An acceptor in a cubic valence band

The Luttinger parameters are γ₁ = 1, γ₂ = 0.2 and γ₃ = 0.3. With spin-3/2 matrices J, in effective atomic units, H = 0.75p² − 0.2Σ_a p_a²J_a² − 0.3Σ_(a<b) p_ap_b(J_aJ_b + J_bJ_a) − 1/r. Enclose E, the lowest level with F_z = L_z + J_z ≡ 3/2 mod 4 and even parity, in the 3D continuum.

Bounds, including intermediate ones, are rounded outwards (lower ones down, upper ones up). Gaps and percentages come from the printed numbers.

The bands' inverse masses are 0.6 and 1.4 along [001], and 0.4 and 1.6 along [111]. The kinetic energy is ½p·Gp for a 12×12 matrix G, whose symmetric choice has eigenvalues −0.05208 (×4), 1.152 (×4), 1.5 (×2) and 2.3 (×2). The momenta commute, so 0.17iε_abc J_c + 0.13iε_abc J_c³ can be added to G_ab for free, which makes them 0.3957 (×4), 0.4080 (×4), 1.00125 (×2) and 3.39125 (×2).

The kinetic energy is at least 0.1975p², and the sector's lowest Coulomb level has n = 1, so E ≥ −1/(2·0.395·1²) ≥ −1.2659. From above, the trial function e^(−λr) with nℓ, m, spin = 1s, 0, 3/2 has ⟨H⟩ = 0.5λ² − λ, and λ = 1 gives E ≤ −0.5.

To prove E ≥ ε, show that H − ε has no negative eigenvalue. For a share t of the kinetic energy, write H − ε = [t(p² + λ²)/2 − 1/r] + W. The bracket is diagonal in the Sturmians, which are Coulomb functions with the common exponent λ and ⟨1/r⟩ = 1. Its entries are tλn − 1, with n = radial nodes + ℓ + 1, so only the first few are negative. W is a sum of squares ‖Xψ‖². Projecting each Xψ on a few Sturmians can only lower it, and leaves a finite matrix (Bazley–Fox).

Take t = 0.39, λ = 2 and ε = −0.7801, so that W = ½p·(G − 0.39)p + 0.0001. Drop the last term, which is positive. Let c₁ to c₈ be ψ's coefficients on (nℓ, m, spin) = (1s, 0, 3/2), (2s, 0, 3/2), (3s, 0, 3/2), (3d, 2, −1/2), (3d, 1, 1/2), (3d, 0, 3/2), (3d, −1, −3/2), (3d, −2, −1/2). The bracket is nonnegative on all others, and on these it gives
  −0.22c₁² + 0.56c₂² + 1.34c₃² + 1.34c₄² + 1.34c₅² + 1.34c₆² + 1.34c₇² + 1.34c₈².
Projected on n ≤ 2, the term in p·(G − t)p adds
  0.4575(c₁ − (√3/3)c₃ + 0.9465c₄ − (40√3/61)c₅ + (40√6/183)c₆ − (20√3/183)c₈)²
  + 0.1014(c₄ − 0.03152c₅ + 1.200c₆ + 0.8082c₈)²
  + 0.06911(c₅ + 1.050c₆ − 1.253c₇ − 1.386c₈)²
  + 0.05659(c₆ − 0.5034c₇ − 0.3916c₈)²
  + 0.04026(c₇ + 1.098c₈)²
  + 0.03618(c₈)².
The sum has the diagonal 0.238, 0.560, 1.49, 1.85, 2.00, 1.75, 1.50, 1.65. Eliminating c₈ down to c₁ gives the pivots 1.65, 1.48, 1.74, 1.97, 1.68, 1.42, 0.560, 0.019. With no negative pivots, E ≥ −0.7801.

Now every square is projected on n ≤ N + 1 and ℓ ≤ max ℓ + 1. The upper bound is Rayleigh–Ritz's on n ≤ N, with its own λ, and both are checked in interval arithmetic.
N | max ℓ | functions | λ | t | lower | upper | gap/binding | seconds, given λ
1 | 0 | 1 | 2 | 0.38 | −0.761 | −0.50 | 0.39 | 0.1
2 | 1 | 2 | 1.9 | 0.39 | −0.744 | −0.50 | 0.36 | 0.1
3 | 2 | 8 | 1.9 | 0.38 | −0.698 | −0.663 | 0.052 | 0.2
5 | 4 | 29 | 1.9 | 0.37 | −0.6846 | −0.6737 | 0.016 | 0.2
7 | 5 | 59 | 1.9 | 0.37 | −0.6803 | −0.6759 | 0.0065 | 0.2
10 | 6 | 156 | 1.9 | 0.37 | −0.6782 | −0.67660 | 0.0024 | 0.3
14 | 7 | 268 | 1.9 | 0.37 | −0.67734 | −0.67673 | 9.0e-4 | 0.7
20 | 8 | 640 | 1.9 | 0.37 | −0.67699 | −0.67677 | 3.3e-4 | 3
The binding energy obeys 0.67677 ≤ −E ≤ 0.67699, and relative gaps use its lower end. The earlier lower bounds fall short of the best upper one by 87% (G's least eigenvalue) and 15% (the worked projection).

Keeping only the lowest angular momenta, at N = 14 and the same λ, with t searched afresh:
max ℓ | its weight in ψ at N = 20 (uncertified) | lower | upper
0 | 0.8732 | −0.709 | −0.49
2 | 0.1256 | −0.6785 | −0.6740
4 | 0.0012 | −0.67739 | −0.67642

The best Ritz function's moments (uncertified), with the first trial's in brackets, are ⟨1/r⟩ ≈ 1.35 (1.00), ⟨r⟩ ≈ 1.16 (1.50), ⟨p²⟩ ≈ 2.35 (1.00), ⟨J_z⟩ ≈ 1.34 (1.50) and ⟨J_z²⟩ ≈ 2.03 (2.25).

Other levels, bounded the same way:
sector | level | lower | upper | level − E ≥ | ≤
F_z ≡ 1/2 mod 4, even | 1 | −0.67721 | −0.67675 | −0.00044 | 0.00024
F_z ≡ 3/2 mod 4, odd | 1 | −0.24977 | −0.24974 | 0.42700 | 0.42725
F_z ≡ 1/2 mod 4, odd | 1 | −0.24977 | −0.24974 | 0.42700 | 0.42725

Varying a factor on γ₂ and γ₃:
factor | binding at least | at most
0.3 | 0.51161 | 0.51182
0.6 | 0.55048 | 0.55071
0.9 | 0.63282 | 0.63313
1 | 0.67677 | 0.67699